Three lower bounds compared for a quadratic-plus-quartic potential in three dimensions

(a) A particle in three dimensions has H = −∇² + V with V = r⁴/5 + r²/2 (ħ²/2m = 1). E₀ is its lowest energy with angular momentum ℓ = 1. Bound E₀ by a solvable potential, by a factorization and by Temple's inequality.
(b) As in (a), with V = 2r⁴ + r²/2.

Bounds are rounded outwards (lower ones down, upper ones up), and energy variances are rounded up. Gaps, percentages and ratios of misses come from the rounded numbers as printed.

(a) Writing ψ = rYf(r), with Y a spherical harmonic, makes f a radial function in 5 dimensions, with ∇²f = f″ + 4f′/r and weight r⁴.

The harmonic potential V₀ = 36r²/25 has levels eₙ = (6/5)(4n + 5). Since
  V − V₀ + 9/8 = r⁴/5 − 47r²/50 + 9/8 = (1/5)(r² − 47/20)² + 41/2000 ≥ 0
min–max gives E₀ ≥ 6 − 9/8 = 39/8.

For real W(r), integrating ‖f′ + Wf‖² by parts gives H = A†A + U, with A = d/dr + W and U = V + div W − W², where div W = W′ + 4W/r (it is enough to treat f that vanish near r = 0). As A†A ≥ 0, E₀ ≥ inf U, and a number lies under U if the difference can be written with no negative term. With W = br² + ar, U = (1/5 − b²)r⁴ − 2abr³ + (1/2 − a²)r² + 6br + 5a, and inf U is largest near a = 1.02 and b = 0.129. For W = 3r²/25 + 26r/25,
  div W = 18r/25 + 26/5 and W² = 9r⁴/625 + 156r³/625 + 676r²/625
  U = 116r⁴/625 − 156r³/625 − 727r²/1250 + 18r/25 + 26/5
  U − 126/25 = r(r − 13/8)²(116r/625 + 221/625) + (31/400)(r − 7/5)² + 131r/40000 + 81/10000 ≥ 0
so E₀ ≥ 126/25 = 5.04.

Let E₁ be the next level in this sector. The harmonic potential V₀ = 9r²/4 has levels eₙ = (3/2)(4n + 5). Since
  V − V₀ + 23/6 = r⁴/5 − 7r²/4 + 23/6 = (1/5)(r² − 35/8)² + 1/192 ≥ 0
min–max gives E₁ ≥ 27/2 − 23/6 = 29/3. If E₁ ≥ ρ, then (H − E₀)(H − ρ) ≥ 0, so a state of mean energy η < ρ and variance σ² gives Temple's bounds η − σ²/(ρ − η) ≤ E₀ ≤ η.

For f = φ = e^(−5r²/8), (H − 25/4)f = (r⁴/5 − 17r²/16)φ. Averaging over the normalized φ², ⟨rⁿ⁺²⟩/⟨rⁿ⟩ = 2(n + 5)/5, so ⟨r²⟩ = 2, ⟨r⁴⟩ = 28/5, ⟨r⁶⟩ = 504/25 and ⟨r⁸⟩ = 11088/125. Then
  (f, (H − 25/4)f) = ⟨r⁴/5 − 17r²/16⟩ = 28/25 − 17/8 = −201/200
  ‖(H − 25/4)f‖² = ⟨r⁸/25 − 17r⁶/40 + 289r⁴/256⟩ = 11088/3125 − 1071/125 + 2023/320 = 260407/200000
so η = 25/4 − 201/200 = 1049/200 and σ² = 260407/200000 − (201/200)² < 0.293. Thus E₀ ≥ 1049/200 − 0.293/(29/3 − 1049/200) > 5.178.

So 5.178 ≤ E₀ ≤ 5.245, a gap of 1.3% of the height above the bottom of the well. Numerically (uncertified) E₀ ≈ 5.2225. On the same scale the lower bounds 4.875, 5.040 and 5.178 miss it by 6.7%, 3.5% and 0.85%, and the upper by 0.43%. Here Temple's inequality comes 0.1825/0.0445 ≈ 4.1 times closer than the factorization.

(b) The harmonic potential V₀ = 49r²/9 has levels eₙ = (7/3)(4n + 5). Since
  V − V₀ + 25/8 = 2r⁴ − 89r²/18 + 25/8 = 2(r² − 5/4)² + r²/18 ≥ 0
min–max gives E₀ ≥ 35/3 − 25/8 = 205/24.

With W = kr² + br + a, U = (2 − k²)r⁴ − 2bkr³ + (−2ak − b² + 1/2)r² + (6k − 2ab)r + 5b − a² + 4a/r, and inf U is largest near a = 0.282, b = 0.997 and k = 1.03. For W = 26r²/25 + 49r/50 + 29/100,
  div W = 156r/25 + 49/10 + 29/(25r) and W² = 676r⁴/625 + 1274r³/625 + 3909r²/2500 + 1421r/2500 + 841/10000
  U = 574r⁴/625 − 1274r³/625 − 2659r²/2500 + 14179r/2500 + 48159/10000 + 29/(25r)
  r(U − 471/50) = 574r⁵/625 − 1274r⁴/625 − 2659r³/2500 + 14179r²/2500 − 46041r/10000 + 29/25 = (r − 4/3)²[(574/625)r(r − 2/3)² + (1022/625)(r − 5/8)² + 779r/22500 + 28/16875] + (1/32)(r − 4/5)² + 191r/810000 + 227/151875 ≥ 0
so E₀ ≥ 471/50 = 9.42.

The harmonic potential V₀ = 9r² has levels eₙ = 3(4n + 5). Since
  V − V₀ + 73/8 = 2r⁴ − 17r²/2 + 73/8 = 2(r² − 17/8)² + 3/32 ≥ 0
min–max gives E₁ ≥ 27 − 73/8 = 143/8.

For f = φ = e^(−5r²/4), (H − 25/2)f = (2r⁴ − 23r²/4)φ. Averaging over the normalized φ², ⟨rⁿ⁺²⟩/⟨rⁿ⟩ = (n + 5)/5, so ⟨r²⟩ = 1, ⟨r⁴⟩ = 7/5, ⟨r⁶⟩ = 63/25 and ⟨r⁸⟩ = 693/125. Then
  (f, (H − 25/2)f) = ⟨2r⁴ − 23r²/4⟩ = 14/5 − 23/4 = −59/20
  ‖(H − 25/2)f‖² = ⟨4r⁸ − 23r⁶ + 529r⁴/16⟩ = 2772/125 − 1449/25 + 3703/80 = 21007/2000
so η = 25/2 − 59/20 = 191/20 and σ² = 21007/2000 − (59/20)² = 1801/1000. Thus E₀ ≥ 191/20 − (1801/1000)/(143/8 − 191/20) > 9.333.

So 9.420 ≤ E₀ ≤ 9.550, a gap of 1.4% of the height above the bottom of the well. Numerically (uncertified) E₀ ≈ 9.4772. On the same scale the lower bounds 8.541, 9.420 and 9.333 miss it by 9.9%, 0.60% and 1.5%, and the upper by 0.77%. Here the factorization comes 0.1442/0.0572 ≈ 2.5 times closer than Temple's inequality.